Casimir bounds for spins 5/2 on a polyhedron of 6 triangles and 2 pentagons

All 8 sites have spin s = 5/2. H = Σ J Sᵢ·Sⱼ over 14 bonds:
J = 1 on 1–2, 1–6, 1–7, 2–3, 2–6, 3–4, 3–8, 4–5, 4–8, 5–6, 5–8, 6–7, 6–8, 7–8
Bound E₀, the lowest of its 1,679,616 energies, by splitting H into solvable pieces.

Bounds are rounded outwards (lower ones down, upper ones up). Gaps, the slack and its shares come from the printed numbers.

If H is a sum of pieces, E₀ is at least the sum of their lowest eigenvalues. S(A) sums the spins on the sites A, so S(A)² = Σ s(s+1) + 2Σ Sᵢ·Sⱼ. Two such spins of sizes a and b, coupled to c (written a ⊗ b → c), have S(A)·S(B) = [c(c+1) − a(a+1) − b(b+1)]/2. Images are under (1 4)(2 3)(5 7)(6 8).

Minimizing each bond, E₀ ≥ −14×(5/2)×(5/2 + 1) = −122.5. That would need S₆·S(1,2,5,7,8) = −5×8.75 = −43.75, below its minimum −33.75.

A star is a site with some of its neighbours. A linear program shares the couplings among stars:
  0.5 S₆·S(1,2,5,7,8) ≥ −0.5×(5/2)×(25/2 + 1) = −16.875; likewise S₈·S(3…7)
  0.5 S₁·S(2,6,7) ≥ −0.5×(5/2)×(15/2 + 1) = −10.625; likewise S₄·S(3,5,8)
  0.5 S₂·S(1,3,6) ≥ −0.5×(5/2)×(15/2 + 1) = −10.625; likewise S₃·S(2,4,8)
  0.5 S₅·S(4,6,8) ≥ −0.5×(5/2)×(15/2 + 1) = −10.625; likewise S₇·S(1,6,8)
Pairs in several pieces get their full J: 2×0.5 = 1 on 1–2, 1–6, 1–7, 2–3, 2–6, 5–6, 5–8, 6–8 (and pairs equivalent by symmetry). So E₀ ≥ −2×16.875 − 2×10.625 − 2×10.625 − 2×10.625 = −97.5. No weights do better: ⟨Sᵢ·Sⱼ⟩ = −8.75 on 1–2, 3–4, 5–6, 7–8; −6.25 on 1–6, 1–7, 2–3, 2–6, 3–8, 4–5, 4–8, 5–8, 6–7, 6–8 obeys all such inequalities at this energy. But it makes S(1,2,6)² = 26.25 + 2×(−8.75 − 2×6.25) = −16.25, below its minimum 0.75.

Adding triangles:
  0.5 S₂·S(1,3,6) ≥ −0.5×(5/2)×(15/2 + 1) = −10.625; likewise S₃·S(2,4,8)
  0.25 S(1,2,6)² ≥ 0.25×(1/2)×(3/2) = 0.1875; likewise S(3,4,8)²
  0.25 S(1,6,7)² ≥ 0.25×(1/2)×(3/2) = 0.1875; likewise S(4,5,8)²
  0.5 S₅·S(4,6) ≥ −0.5×(5/2)×(5 + 1) = −7.5; likewise S₇·S(1,8)
  0.25 S(5,6,8)² ≥ 0.25×(1/2)×(3/2) = 0.1875; likewise S(6,7,8)²
Pairs in several pieces get their full J: 2×0.5 = 1 on 1–2, 1–6, 1–7, 2–3, 2–6, 5–6, 5–8, 6–8 (and pairs equivalent by symmetry). Subtract the squares' s(s+1) terms, 4.5×8.75 = 39.375. So E₀ ≥ −2×10.625 + 2×0.1875 + 2×0.1875 − 2×7.5 + 2×0.1875 − 39.375 = −74.5. Bicliques such as S(1,6)·S(2,7) gain nothing.

S(A)², S(B)² and S(A)·S(B) commute, so mixed pieces are solvable too, bonded or not:
  (1/2) S₆·S(1,2,5,7,8) + (113/1000) S(1,2,5,7,8)² is least at 5/2 ⊗ 11/2 → 3: (1/2)×(−65/4) + (113/1000)×(143/4) = −16341/4000 [2 images]
  −(89/500) S₂·S(4,5,7,8) + (9/125) S(4,5,7,8)² is least at 5/2 ⊗ 3 → 11/2: −(89/500)×(15/2) + (9/125)×12 = −471/1000 [2 images]
  −(46/125) S₅·S(1,2,3,7) + (4/25) S(1,2,3,7)² is least at 5/2 ⊗ 2 → 9/2: −(46/125)×5 + (4/25)×6 = −22/25 [2 images]
  (137/500) S₁·S(2,6,7) + (13/200) S(2,6,7)² is least at 5/2 ⊗ 9/2 → 2: (137/500)×(−55/4) + (13/200)×(99/4) = −1727/800 [2 images]
  (9/50) S₂·S(1,3,6) + (41/1000) S(1,3,6)² is least at 5/2 ⊗ 9/2 → 2: (9/50)×(−55/4) + (41/1000)×(99/4) = −5841/4000 [2 images]
  −(28/125) S₁·S(3,8) + (19/200) S(3,8)² is least at 5/2 ⊗ 2 → 9/2: −(28/125)×5 + (19/200)×6 = −11/20 [2 images]
  −(13/100) S₂·S(7,8) + (13/200) S(7,8)² is least at 5/2 ⊗ 2 → 9/2: −(13/100)×5 + (13/200)×6 = −13/50 [2 images]
  −(1/500) S₅·S(1,7) + (9/500) S(1,7)² is least at 5/2 ⊗ 0 → 5/2: −(1/500)×0 + (9/500)×0 = 0 [2 images]
  −(1/500) S₁·S₈ ≥ −(1/500)×(5/2)×(5/2) = −1/80; likewise S₄·S₆
Pairs in several pieces get their full J: 8/25 + 137/500 + 113/500 + 9/50 = 1 on 1–2; 8/25 + 41/500 − 89/500 − 28/125 = 0 on 1–3; 113/500 + 18/125 − 1/500 − 46/125 = 0 on 1–5; 1/2 + 137/500 + 18/125 + 41/500 = 1 on 1–6; 8/25 + 137/500 + 113/500 + 18/125 + 9/250 = 1 on 1–7; 113/500 − 1/500 − 28/125 = 0 on 1–8; 2×8/25 + 2×9/50 = 1 on 2–3; 8/25 + 113/500 − 89/500 − 46/125 = 0 on 2–5; 1/2 + 19/100 + 9/50 + 13/100 = 1 on 2–6; 8/25 + 113/500 + 13/100 − 13/100 − 89/500 − 46/125 = 0 on 2–7; 113/500 + 41/500 − 13/100 − 89/500 = 0 on 2–8; 1/2 + 113/500 + 18/125 + 13/100 = 1 on 5–6, 5–8; 2×113/500 + 2×18/125 − 2×1/500 − 2×46/125 = 0 on 5–7; 2×1/2 = 1 on 6–8 (and pairs equivalent by symmetry). Subtract the squares' s(s+1) terms, (2167/500)×(35/4) = 15169/400. So E₀ ≥ −2×16341/4000 − 2×471/1000 − 2×22/25 − 2×1727/800 − 2×5841/4000 − 2×11/20 − 2×13/50 − 2×1/80 − 15169/400 = −28839/500.

Any state's mean energy bounds E₀ from above. A collinear state with 2, 3, 5, 7 down frustrates 1–6, 2–3, 4–8, 6–8 and gives −10×6.25 + 4×6.25 = −37.5. In a coupled state Sᵢ acts as gᵢS(A) (projection theorem), with g = 1 at first. Joining A to B adds the energy K times the product S(A)·S(B), where K = Σ J gᵢgⱼ over the bonds between them:
  Align S(1,6) to 5: g = 1/2, inner bonds 1×6.25 = 6.25.
  S₄ with S₈, 5/2 ⊗ 5/2 → 4: product (20 − 8.75 − 8.75)/2 = 1.25, K = 1, energy 1.25; g scales by 1/2 and 1/2.
  S(4,8) with S₅, 4 ⊗ 5/2 → 3/2: product (3.75 − 20 − 8.75)/2 = −12.5, K = 2×1×(1/2) = 1, energy −12.5; g scales by (20 − 12.5)/3.75 = 2 and −1.
  S₃ with S(4,5,8), 5/2 ⊗ 3/2 → 1: product (2 − 8.75 − 3.75)/2 = −5.25, K = 2×1 = 2, energy −10.5; g scales by (8.75 − 5.25)/2 = 7/4 and −3/4.
  S(1,6) with S₇, 5 ⊗ 5/2 → 5/2: product (8.75 − 30 − 8.75)/2 = −15, K = 2×1×(1/2) = 1, energy −15; g scales by (30 − 15)/8.75 = 12/7 and −5/7.
  S(1,6,7) with S(3,4,5,8), 5/2 ⊗ 1 → 7/2: product (15.75 − 8.75 − 2)/2 = 2.5, K = 1×(3/4)×(6/7) + 1×(−3/4)×(6/7) + 1×(−3/4)×(−5/7) = 15/28, energy 75/56; g scales by (8.75 + 2.5)/15.75 = 5/7 and 2/7.
  S(1,3…8) with S₂, 7/2 ⊗ 5/2 → 1: product (2 − 15.75 − 8.75)/2 = −11.25, K = 2×1×(30/49) + 1×(1/2) = 169/98, energy −7605/392.
So E₀ ≤ 6.25 + 1.25 − 12.5 − 10.5 − 15 + 75/56 − 7605/392 = −4759/98, with S = 1.

method | certified E₀ | relative gap to −54.429
14 bonds | ≥ −122.500 | 125%
+ 76 stars | ≥ −97.500 | 79%
+ 6 triangles | ≥ −74.500 | 37%
+ 6 bicliques | ≥ −74.500 | 37%
18 pieces as above | ≥ −57.678 | 6.0%
best mixed pieces found (0.1 s) | ≥ −57.562 | 5.8%
SDP, ⟨O†O⟩ ≥ 0 for O linear in the spins (16 moments, <0.1 s) | ≥ −63.958 | 18%
SDP, O quadratic (230 moments, <0.1 s) | ≥ −56.040 | 3.0%
collinear | ≤ −37.500 | 31%
coupled | ≤ −48.561 | 11%
matrix-product state (80 multiplets kept, S = 0, 3 s) | ≤ −54.429 | 0

Uncertified ⟨Sᵢ·Sⱼ⟩, averaged over images, in the matrix-product state (coupled state in brackets): −4.71 (−6.07) on 1–2, 0.28 (3.75) on 1–6, −7.06 (−6.88) on 1–7, −6.16 (−5.63) on 2–3, −4.50 (−6.07) on 2–6, −4.65 (1.47) on 5–6, −2.06 (−6.88) on 5–8, −2.89 (−1.61) on 6–8. The last split's slack, −54.429 + 57.678 = 3.249, divides among its pieces by how far their means in that state (from unrounded correlations) exceed their minima:
piece | mean | minimum | share with images
−0.368 S₅·S(1,2,3,7) + 0.16 S(1,2,3,7)² | −0.48 | −0.88 | 25%
0.274 S₁·S(2,6,7) + 0.065 S(2,6,7)² | −1.88 | −1727/800 | 17%
−0.224 S₁·S(3,8) + 0.095 S(3,8)² | −0.30 | −0.55 | 15%
0.5 S₆·S(1,2,5,7,8) + 0.113 S(1,2,5,7,8)² | −3.86 | −16341/4000 | 14%
−0.178 S₂·S(4,5,7,8) + 0.072 S(4,5,7,8)² | −0.29 | −0.471 | 11%
−0.13 S₂·S(7,8) + 0.065 S(7,8)² | −0.13 | −0.26 | 8%
0.18 S₂·S(1,3,6) + 0.041 S(1,3,6)² | −1.361 | −5841/4000 | 6%
−0.002 S₅·S(1,7) + 0.018 S(1,7)² | 0.057 | 0 | 4%
−0.002 S₁·S₈ | −0.006 | −0.0125 | <0.5%